Binary alloy on the pyrochlore lattice, with V₁, V₂, V₃ and V₄

The infinite pyrochlore lattice has sites (0,0,0), (1,1,0), (1,0,1), (0,1,1), repeated with periods (2,2,0), (2,0,2) and (0,2,2), with metric R² = x² + y² + z². Each site has an occupation n = 0 or 1, and H = Σ V nᵢnⱼ, counting each pair once, with couplings labelled by symmetry class. A solute atom has n = 1, and a host atom n = 0.

class | R² | example | pairs per site
1 | 2 | (0,0,0) to (1,1,0) | 3
2 | 6 | (0,0,0) to (2,−1,1) | 6
3 | 8 | (0,0,0) to (−2,2,0), no site at its midpoint | 3
4 | 10 | (0,0,0) to (−3,1,0) | 6

Bound the least energy per site E₀ at each concentration θ from 0 to 1/2, for (V₁, V₂, V₃, V₄) = (5, 1, −1, 1), (−3, −1, 1, 1) and (−12, 7, 6, −3).

With spatial averages θ = ⟨n⟩ and P = ⟨nᵢnⱼ⟩, the energy per site is E = 3V₁P₁ + 6V₂P₂ + 3V₃P₃ + 6V₄P₄. An inequality that holds in every state of a small cluster can be averaged over all the cluster's symmetry images. That makes it a linear constraint on these moments in any configuration, periodic or not. Below, a, b, c, … are the values on a cluster's sites, in order, and brackets give the classes of their pairs. Coexisting domains of two structures attain the chord between their points (θ, E). Kanamori's method proves a chord to be E₀ by writing E minus the chord as a sum of nonnegative terms.

For (5, 1, −1, 1), E = 15P₁ + 6P₂ − 3P₃ + 6P₄. A search of periodic cells suggests these structures, with moments (θ, P₁, P₂, P₃, P₄):
I: the pure host; (0, 0, 0, 0, 0); E = 0
II: solute atoms only where x − y + z ≡ 2 mod 4 (4-site cell, space group R-3m); (1/4, 0, 0, 1/4, 0); E = −3/4
III: solute atoms only where z ≡ 0 mod 2 (4-site cell, space group Imma); (1/2, 1/6, 1/6, 1/2, 1/6); E = 3

On the pair a (0,0,0), b (−2,2,0) [in class 3], L₁ = ⟨b(1−a)⟩ = θ − P₃ ≥ 0.
Chord I–II is exact, as E + 3θ = 3L₁ + 15P₁ + 6P₂ + 6P₄ ≥ 0.
On the tetrahedron a (0,0,0), b (−3,1,0), c (−3,0,1), d (0,1,1) [ad, bc in class 1; ab, ac, bd, cd in 4], the integer N = a+b+c+d has ⟨N⟩ = 4θ and ⟨N²⟩ = 4θ + 4P₁ + 8P₄, so (N−1)(N−2) ≥ 0 gives L₂ = 1 − 4θ + 2P₁ + 4P₄ ≥ 0.
On the tetrahedron a (−1,−1,0), b (0,0,0), c (1,0,1), d (0,1,1) [ab, bc, bd, cd in 1; ac, ad in 2], N = a+b+c+d has ⟨N⟩ = 4θ and ⟨N²⟩ = 4θ + 8P₁ + 4P₂, so (N−1)(N−2) ≥ 0 gives L₃ = 1 − 4θ + 4P₁ + 2P₂ ≥ 0.
Chord II–III is exact, as E − (15θ − 9/2) = 3L₁ + (3/2)L₂ + 3L₃ ≥ 0.

The formation energies E − 24θ are −27/4 (II) and −9 (III). A linear program at fixed θ also bounds E₀, starting from the range that the one-site moment leaves each term alone (Fréchet's inequalities). The table gives its bound at the θ of II and III as larger clusters are admitted, and the worst gap there, relative to the 3 by which III beats a random arrangement with the same θ, which has E = 6.

θ | 1/4 | 1/2 | gap
each term alone (Fréchet) | −3/4 | −3/2 | 150%
plus L on ≤ 4 sites | −3/4 | 3 | 0

For (−3, −1, 1, 1), E = −9P₁ − 6P₂ + 3P₃ + 6P₄. The candidates are:
I: θ = 0, E = 0
IV: solute atoms only where 9x + 7y + z ≡ 0, 2, 8, 16, 22 mod 24 (24-site cell, space group P-1); (11/24, 1/3, 5/24, 1/8, 1/12); E = −27/8
V: host atoms only where 9x + 7y + z ≡ 0, 2, 8, 16, 22 mod 24 (24-site cell, space group P-1); (13/24, 5/12, 7/24, 5/24, 1/6); E = −31/8

On (−1,−1,0), (0,0,0), (1,0,1) [ab, bc in 1; ac in 2], (a−b+c)(a−b+c−1) ≥ 0 gives L₄ = θ − 2P₁ + P₂ ≥ 0.
On (3,−1,0), (0,0,0), (1,0,1) [bc in 1; ac in 2; ab in 4], (a+b−c)(a+b−c−1) ≥ 0 gives L₅ = θ − P₁ − P₂ + P₄ ≥ 0.
On a (0,0,0), b (−3,1,0), c (−2,2,0), d (0,1,1), e (−2,0,2) [ad, bc in 1; be, cd, de in 2; ac, ae, ce in 3; ab, bd in 4], N = a−b+c−d+e has ⟨N⟩ = θ and ⟨N²⟩ = 5θ − 4P₁ − 6P₂ + 6P₃, so N(N−1) ≥ 0 gives L₆ = 2θ − 2P₁ − 3P₂ + 3P₃ ≥ 0.
On a (2,0,−2), b (0,2,−2), c (0,−1,−1), d (−1,0,−1), e (3,0,−1), f (2,1,−1), g (1,2,−1), k (0,3,−1), l (0,0,0), m (2,2,0), o (2,−1,1), p (1,0,1), r (0,1,1), s (−1,2,1), t (3,2,1), u (2,3,1), v (2,0,2), w (0,2,2), add these lines, whose means follow the arrows:
  2(f + g + l + m + p + r) → 12θ
  −(af + bg + cl + dl + ef + fg + fm + gk + gm + lp + lr + mt + mu + op + pr + pv + rs + rw) → −18P₁
  −(fl + fp + gl + gr + mp + mr) → −6P₂
  ab + co + ds + et + ku + vw → 6P₃
  ap + br + cg + df + el + fv + gw + kl + mo + ms + pu + rt → 12P₄
Over 2¹⁸ states the least sum is 0, so L₇ = 2θ − 3P₁ − P₂ + P₃ + 2P₄ ≥ 0.
Chord I–IV is exact, as E + (81/11)θ = (3/11)L₄ + (36/11)L₅ + (6/11)L₆ + (15/11)L₇ ≥ 0.
On (0,0,0), (−2,2,0), (−2,0,2) [all pairs in class 3], (a+b+c−1)(a+b+c−2) ≥ 0 gives L₈ = 1 − 3θ + 3P₃ ≥ 0.
Chord IV–V is exact, as E − (−6θ − 5/8) = (9/8)L₄ + 6L₅ + (3/8)L₆ + (5/8)L₈ ≥ 0.
At θ = 11/24 the linear program's bound, with Fréchet's inequalities always kept, drops from −27/8 to −55/16 without L₄, −33/8 without L₅ and −15/4 without L₆. No other single L matters there.

For (−12, 7, 6, −3), E = −36P₁ + 42P₂ + 18P₃ − 18P₄. The candidates are:
I: θ = 0, E = 0
VI: solute atoms only at (0,0,0), (3,3,0), (3,0,3), (0,3,3), with periods (4,0,0), (0,4,0), (0,0,4) (16-site cell, space group P-43m); (1/4, 1/8, 0, 0, 1/8); E = −27/4
VII: solute atoms only where y ≡ 0, 3 mod 4 (8-site cell, space group P-4m2); (1/2, 1/3, 1/6, 1/6, 1/3); E = −8

On (3,−1,0), (0,0,0), (1,1,0) [bc in 1; ac in 3; ab in 4], (a−b+c)(a−b+c−1) ≥ 0 gives L₉ = θ − P₁ + P₃ − P₄ ≥ 0.
Chord I–VI is exact, as E + 27θ = 9L₄ + 18L₉ + 33P₂ ≥ 0.
On a (0,0,0), b (1,1,0), c (2,2,0), d (1,0,1), e (0,1,1), f (4,1,1), g (3,2,1), k (2,3,1), l (1,4,1), m (2,0,2), o (3,1,2), p (0,2,2), r (1,3,2), s (2,1,3), t (1,2,3), u (1,1,4), add:
  2(f + l + u) − 4a → 2θ
  −(fg + fo + kl + lr + su + tu) − 2(bc + cg + ck + dm + ep + mo + ms + pr + pt) → −24P₁
  2(cf + cl + fm + lp + mu + pu) + bg + bk + co + cr + do + ds + er + et + gm + gr + gs + ko + kp + kt + mt + ot + ps + rs → 30P₂
  2(cm + cp + gt + ks + mp + or) → 12P₃
  bs + bt + dk + dr + eg + eo − (bf + bl + df + du + el + eu) − 2(cs + ct + gp + km + mr + op) → −12P₄
  2(ac + am + ap) − (fk + fs + gl + lt + ou + ru) → 0, in a further class 3′, with R² = 8
  ag + ak + ao + ar + as + at − (fr + ft + gu + ku + lo + ls) → 0, in a further class 5, with R² = 14
Over 2¹⁶ states the least sum is −4, so L₁₀ = 2 + θ − 12P₁ + 15P₂ + 6P₃ − 6P₄ ≥ 0.
Chord VI–VII is exact, as E − (−5θ − 11/2) = (3/4)L₄ + (3/2)L₉ + (11/4)L₁₀ ≥ 0.
The formation energies E − 6θ are −33/4 (VI) and −11 (VII). At θ = 1/2 the linear program's bound drops from −8 to −41/5 without L₄, −141/17 without L₉ and −27/2 without L₁₀. No other single L matters there.

The searches whose results were kept took 2 s.